Choosing moments to bound the energy of an acyclic C₁₂H₁₄ hydrocarbon in the Hubbard model

The molecule is C₁₂H₁₄, with the SMILES C=CC=CC(=C)C(=C)C=CC=C. Its 12 carbons, numbered in that order, have one π orbital each, and the 11 bonds are 1–2–3–4–5–6, 7–8, 9–10–11–12, 5–7 and 7–9. The Hamiltonian is H = −Σ tᵢⱼhᵢⱼ + U Σ nᵢ↑nᵢ↓, where hᵢⱼ = Σσ (c†ᵢσ cⱼσ + h.c.) hops along a bond. The hopping tᵢⱼ is 0.9 on 2–3, 4–5, 5–7, 7–9 and 10–11, and 1.1 on the other bonds, with U = 1.5.

E₀ is the lowest energy of this finite lattice model with 12 π electrons. Which of nine families of constraints raise a lower bound on it most cheaply?

Bounds are rounded outwards (lower ones down, upper ones up), and in the table of candidates, shares between 1.5% and 2% are rounded down. Unless stated otherwise, gaps and percentages come from the printed numbers.

The Hückel levels are ±2.093, ±1.723, ±1.478, ±1.067, ±0.621 and ±0.502, so 12 free electrons close a shell below a gap of 1.004, at a total of −14.97. With the interaction, the best determinant found gives E₀ ≤ −10.4671, and a Lanczos vector of spin 0 over 853,776 determinants gives E₀ ≤ −11.0632. Their difference, 0.5961, serves as the correlation energy.

A ground state makes the matrix ⟨A†B⟩ positive semidefinite for A, B in any list of operators, and has ⟨A†(Σnᵢ − 12)⟩ = 0, so the least ⟨H⟩ under these conditions is a lower bound. The first list has 1, cᵢσ, nᵢ, nᵢ↑nᵢ↓, cᵢ↑cᵢ↓, the spins Sᵢ and their adjoints. Averaging over spin rotations, particle–hole conjugation and the symmetry (1↔12, 2↔11, 3↔10, 4↔9, 5↔7, 6↔8) leaves 171 unknown moments, and the bound is −14.9672, which up to rounding is no better than dropping the interaction. No state has the optimal moments found. They make atom 2 empty, single and double with probabilities p₀ = 0.000, p₁ = 1.000 and p₂ = 0.000, for which Cauchy–Schwarz limits √(⟨h₁₂⟩² + ⟨h₂₃⟩²) to √(8p₁)(√p₀ + √p₂) = 0.00, yet they have √(1.828² + 0.801²) = 2.00.

At atom 5 the equations of motion are
  [c₅↑, H] = −0.9c₄↑ − 1.1c₆↑ − 0.9c₇↑ + 1.5n₅↓c₅↑,
  [n₅↓c₅↑, H] = 1.5n₅↓c₅↑ − 0.9(n₅↓c₄↑ − S⁻₅c₄↓ + c†₄↓c₅↑c₅↓) − 1.1(n₅↓c₆↑ − S⁻₅c₆↓ + c†₆↓c₅↑c₅↓) − 0.9(n₅↓c₇↑ − S⁻₅c₇↓ + c†₇↓c₅↑c₅↓).
They suggest some of these nine candidates, each taken together with adjoints, spin-rotated images and i ↔ j:
- Hubbard operators: nᵢ↓cᵢ↑ on the 12 atoms
- spin-flip hops: c†ᵢ↑cⱼ↓ on the 11 bonds
- triplet pairs: cᵢ↑cⱼ↑ on the 11 bonds
- spin-dressed electrons: Sᶻᵢcⱼ↑ + S⁻ᵢcⱼ↓ on the 11 bonds
- pair-dressed holes: c†ⱼ↓cᵢ↑cᵢ↓ on the 11 bonds
- spin twists: Sᵢ×Sⱼ on the 11 bonds
- spin-dressed Hubbard operators: Sᶻᵢ(nⱼ↓ − ½)cⱼ↑ + S⁻ᵢ(nⱼ↑ − ½)cⱼ↓ on the 11 bonds
- distant hops: c†ᵢσ cₖσ′ on the 12 pairs i, k two bonds apart
- three-site operators: the spin-½ parts of c†cc, one factor per atom, on the 12 connected triples

Each round tries every candidate left. The table gives the share of the remaining gap that it closes, and in brackets the moments that it adds. Of those that close at least 2% and a third of the round's largest share, the best per added moment is kept. A row ends when its family is kept. We stop after six rounds. Figures for sets whose bounds aren't printed use unrounded values.

candidate | round 1 | round 2 | round 3 | round 4 | round 5 | round 6
Hubbard operators | 94% (51)
spin-flip hops | 17% (60) | 0% (60) | 11% (60) | 1% (60) | 1.7% (24) | 2% (24)
triplet pairs | 0% (30) | 0% (30) | 0% (30) | 0% (30) | 2% (12) | 10% (12)
spin-dressed electrons | 0% (115) | 63% (164)
pair-dressed holes | 65% (103) | 16% (158) | 16% (256) | 9% (342) | 24% (581)
spin twists | 0% (30) | 0% (30) | 10% (30) | 7% (24) | 0% (24) | 0% (24)
spin-dressed Hubbard operators | 0% (127) | 29% (164) | 42% (244)
distant hops | 0% (262) | 0% (250) | 4% (232) | 0% (232) | 5% (177) | 16% (177)
three-site operators | 0% (680) | 22% (836) | 59% (1135) | 49% (1444)

round | added | moments | largest block | seconds for the kept set | E₀ ≥ | gap/correlation energy
1 | Hubbard operators | 222 | 12 | 0.1 | −11.2944 | 39%
2 | spin-dressed electrons | 386 | 23 | 0.2 | −11.1493 | 14%
3 | spin-dressed Hubbard operators | 630 | 34 | 0.5 | −11.1133 | 8.4%
4 | three-site operators | 2074 | 70 | 11 | −11.0890 | 4.3%
5 | pair-dressed holes | 2655 | 81 | 19 | −11.0828 | 3.3%
6 | triplet pairs | 2667 | 81 | 20 | −11.0808 | 3.0%

The spin-dressed electrons work together with the Hubbard operators: they raise the bound by under 0.001 in round 1, but by 0.1451 in round 2. Once the Hubbard operators are in, the gain from pair-dressed holes falls from 2.533 to 0.036. Leaving one family out of the final set multiplies its gap by 40 (Hubbard operators), 3.8 (spin-dressed electrons), 1.34 (spin-dressed Hubbard operators), 2.6 (three-site operators), 1.43 (pair-dressed holes) and 1.11 (triplet pairs).

Here are some uncertified moments of the optima found, beside the symmetry-averaged trial state's. Spin correlations are left out where the energy needn't fix them yet.

moment | round 1 | round 2 | round 6 | trial state
⟨n₁↑n₁↓⟩ | 0.150 | 0.165 | 0.171 | 0.173
⟨n₂↑n₂↓⟩ | 0.178 | 0.185 | 0.186 | 0.187
⟨n₃↑n₃↓⟩ | 0.166 | 0.178 | 0.186 | 0.189
⟨n₄↑n₄↓⟩ | 0.164 | 0.177 | 0.186 | 0.188
⟨n₅↑n₅↓⟩ | 0.182 | 0.194 | 0.196 | 0.197
⟨n₆↑n₆↓⟩ | 0.140 | 0.160 | 0.169 | 0.174
⟨h₁₂⟩ | 1.701 | 1.733 | 1.748 | 1.756
⟨h₂₃⟩ | 0.840 | 0.792 | 0.763 | 0.752
⟨h₃₄⟩ | 1.569 | 1.614 | 1.645 | 1.657
⟨h₄₅⟩ | 0.793 | 0.758 | 0.732 | 0.717
⟨h₅₆⟩ | 1.585 | 1.627 | 1.646 | 1.662
⟨h₅₇⟩ | 0.680 | 0.660 | 0.651 | 0.636
⟨S₁·S₂⟩ | – | −0.421 | −0.420 | −0.422
⟨S₂·S₃⟩ | – | −0.118 | −0.081 | −0.076
⟨S₃·S₄⟩ | – | −0.378 | −0.368 | −0.370
⟨S₄·S₅⟩ | – | −0.110 | −0.074 | −0.068
⟨S₅·S₆⟩ | – | −0.375 | −0.372 | −0.375
⟨S₅·S₇⟩ | – | −0.088 | −0.056 | −0.052

With the multipliers checked in interval arithmetic, the families kept give −11.0808 ≤ E₀ ≤ −11.0632. For other values of U, here is the bracket with the first list and Hubbard operators, and the share of it that one more family closes.

U | 1 | 2 | 4 | 8 | 16
E₀ ≤ | −12.233 | −10.019 | −6.948 | −4.023 | −2.107
E₀ ≥ | −12.348 | −10.381 | −7.710 | −4.890 | −2.707
spin-flip hops | 0% | 0% | 0% | 0% | 0%
triplet pairs | 0% | 0% | 0% | 0% | 0%
spin-dressed electrons | 63% | 63% | 63% | 64% | 67%
pair-dressed holes | 17% | 14% | 10% | 6% | 3%
spin twists | 0% | 0% | 0% | 0% | 0%
spin-dressed Hubbard operators | 29% | 30% | 38% | 61% | 69%
distant hops | 0% | 0% | 0% | 0% | 0%
three-site operators | 22% | 21% | 19% | 13% | 6%